Closed-walk bounds for the Γ-matrix Kitaev model on the stacked prismatic pentagonal lattice, K = (3, 3, 3, 2, 2)

Eight-level systems, each with seven anticommuting Hermitian matrices Γ that square to 1, sit on the infinite stacked prismatic pentagonal lattice (identical layers directly above each other). Its 3D cell has three sites (A, B1, B2), and B2(−1,0,0) is B2 shifted by (−1,0,0) cells. Each cell's eight bonds form five symmetry classes:
class 1, K₁ = 3: B1–B2, B1–B2(−1,0,0) (in a layer, making chains)
class 2, K₂ = 3: A–B1, A–B2(0,−1,0) (in a layer, making three-site paths)
class 3, K₃ = 3: A–A(1,0,0) (in a layer, making chains)
class 4, K₄ = 2: B1–B1(0,0,1), B2–B2(0,0,1) (between layers, making chains)
class 5, K₅ = 2: A–A(0,0,1) (between layers, making chains)
A site uses a different Γ for each of its bonds in H = Σ K ΓᵢΓⱼ. Bound the ground-state energy per site, e, without assuming a flux sector.

Bounds are rounded outwards (lower ones down, upper ones up), and any percentage after “over” down. Gaps come from the printed bounds.

Kitaev's mapping turns H into free Majorana fermions with conserved bond signs uᵢⱼ = −uⱼᵢ = ±1. For the best signs, e = −⟨|ε|⟩/2, averaged over the eigenvalues ε of Mᵢⱼ = iKuᵢⱼ. Row sums show |ε| ≤ 16. The moments μₙ = ⟨εⁿ⟩ count closed walks, and odd loops cancel against their reverses. Let w₁, w₂, w₃ be the mean product of iu around these loops, from −1 (π flux) to 1:
w₁: A–B1–B1(0,0,1)–A(0,0,1), two squares a cell
w₂: B1–B2–B2(0,0,1)–B1(0,0,1), two squares a cell
w₃: A–A(1,0,0)–A(1,0,1)–A(0,0,1), one square a cell
With ΣK² = 44 at A and 35 at B1,
  μ₂ = 38
  μ₄ = 2622 + 192w₁ + 192w₂ + 96w₃
  μ₆ = 218720 + 38016w₁ + 32832w₂ + 21600w₃ + 18432v
where −1 ≤ v ≤ 1 averages the 17 further loops a cell that 6 steps can trace.

Cauchy–Schwarz gives e ≥ −√μ₂/2 ≥ −3.0823. An even polynomial that touches t = |ε| from above at 4 and 9 uses more:
  265680 + 26365t² − 230t⁴ + t⁶ − 158184t = (t − 4)²(t − 9)²(205 + 26t + t²) ≥ 0.
Averaging gives 158184⟨|ε|⟩ ≤ 883210 − 6144w₁ − 11328w₂ − 480w₃ + 18432v, which is at most 919594, at w₁ = −1, w₂ = −1, w₃ = −1 and v = 1. So e ≥ −35369/12168 > −2.9068.

For a trial sector, take u = 1 along each bond as listed, but −1 on A–B2(0,−1,0), B1–B1(0,0,1), B2(0,0,1)–B2(0,0,2), A(0,0,1)–A(0,0,2), B1(0,1,0)–B1(0,1,1), A(0,1,0)–A(0,1,1), A(0,1,1)–B1(0,1,1) and B2(0,1,1)–B2(0,1,2), repeated by (2,0,0), (1,−1,0) and (0,0,2). Then w₁ = −1, w₂ = −1 and w₃ = −1, and this sector has μ₄ = 2142 and μ₆ = 144704. Hölder's inequality gives e ≤ −√(μ₂³/μ₄)/2 ≤ −2.5306, and polynomials under |ε| of degree 8 and 32 give −2.8073 and −2.8804. An uncertified band sum is −2.8810.

Any even polynomial above |ε| on [0, 16] bounds e from below once every loop is given its worst flux. A linear program picks one of each degree, and Sturm's theorem checks it. The last two columns describe the uncertified optimum, and like the gap they use the loop relations.
degree | loop types | e ≥ | with loop relations | relative gap to −2.8804 | touches at t | w₁, w₂, w₃
2 | 0 | −3.0823 | −3.0823 | 7.0% | 6.2 | –
4 | 3 | −3.0227 | −3.0227 | 4.9% | 5.9, 16.0 | −1, −1, −1
6 | 11 | −2.9036 | −2.9033 | 0.80% | 4.2, 8.5 | −1, −1, −1
8 | 44 | −2.9036 | −2.9002 | 0.69% | 4.2, 8.5, 16.0 | −1, −1, −1
10 | 267 | −2.9036 | −2.8885 | 0.28% | 3.7, 7.0, 9.2 | −0.99, −0.99, −0.99
The 7552 loop relations at degree 10 are among the linear inequalities that follow when two loops' signs fix that of a third.

The best lower bound is the table's entry for degree 10 with loop relations, from a separate polynomial that isn't printed. So −2.8885 ≤ e ≤ −2.8804. At degree 10 with the loop relations, w₁ ≥ −0.81 would force e ≥ −2.8797, so over 90% of those squares have π flux; and w₂ ≥ −0.85 would force e ≥ −2.8802, so over 92% of those squares have π flux; and w₃ ≥ −0.65 would force e ≥ −2.8802, so over 82% of those squares have π flux.